The mixture A₅B in a one-dimensional trap, with contact forces

Five bosons A of mass 4 and one particle B of mass 3 move in ℝ, each with p²/2m + ½mx² (ħ = ω = 1). A pair at distance r has V = 0.5δ(r) for AA and V = δ(r) for AB. E is the ground-state energy.

Bounds, including those on the pairs' levels, are rounded outwards (lower ones down, upper ones up). The gap and its percentage come from the printed numbers.

The total mass is 20 + 3 = 23. Post's identity makes H − 1/2 a sum of pair terms ½wp² + ½kr² + V, with k = mm′/23 and w = (m + m′)²/(23mm′). For gδ(r) the lowest level is η√(wk), where 2Γ(¾ − η/2)/Γ(¼ − η/2) = −γ and γ = g/(w³k)^¼.
pair | number | k | w | √(wk) | γ | η | level ≥
AA | 10 | 16/23 | 4/23 | 0.3478 | 2.033 | 1.0884 | 0.3785
AB | 5 | 12/23 | 49/276 | 0.3043 | 4.302 | 1.2679 | 0.3858
So E ≥ 0.5 + 10 × 0.3785 + 5 × 0.3858 = 6.2140.

The internal kinetic energy of A₅ can be reshared, since any normalized mix of pᵢ − P/N, pⱼ − P′/N′ and two species' relative momentum is conjugate to r, with P and P′ their total momenta. A share s from N bosons of total mass M gives like pairs w = 4s/M, and n unlike pairs √w = Σ√(s(N − 1)²/Mn) + √((M + M′)²/23MM′n). A gives 0.79 (was 20/23) to AA and 0.21 (was 3/23) to AB (10 ms to optimize).
pair | w, rounded down | √(wk) | γ | η | level ≥
AA | 0.79 × 1/5 ≥ 0.15800 | 0.3315 | 2.1846 | 1.1078 | 0.3672
AB | [√(0.21 × 4/25) + √(23/300)]² ≥ 0.21177 | 0.3324 | 3.769 | 1.2407 | 0.4124
Now E ≥ 0.5 + 10 × 0.3672 + 5 × 0.4124 = 6.2340.

From above take exp(−½Σar²), with a = 0.35 for AA and 0.15 for AB. A pair has ⟨r²⟩ = (1/2)R and ⟨δ⟩ = 1/√(πR), where R is its resistance in a network of conductances a. Modes within A have stiffness 5 × 0.35 + 1 × 0.15 = 1.9. Energies are rounded up.
pair | R | (1/4)a(1/m + 1/m′) | (1/4)kR | ⟨V⟩ | all such pairs
AA | 2/1.9 ≈ 1.0526 | 0.0438 | 0.1831 | 0.2750 | 5.0190
AB | (4/5)/1.9 + 1/0.7500 ≈ 1.7544 | 0.0219 | 0.2289 | 0.4260 | 3.3840
With the centre of mass, E ≤ 8.9030.

So 6.2340 ≤ E ≤ 8.9030. The gap 2.6690 is 55% of the trial state's Σ|⟨V⟩| = 4.88, and resharing gained little. Gaussians of the unrounded widths overshoot the reshared levels by totals of 1.2842 for AA and 1.3634 for AB, leaving 0.0214 for the trial state's extra kinetic energy and rounding.

Changing only AB gives:
V for AB | A's share to AB | Post | reshared | upper
−δ(r) | 0.8 | −9.777 | −3.388 | 2.345
0.5δ(r) | 0.14 | 5.964 | 5.964 | 7.748
2δ(r) | 0.27 | 6.378 | 6.441 | 10.792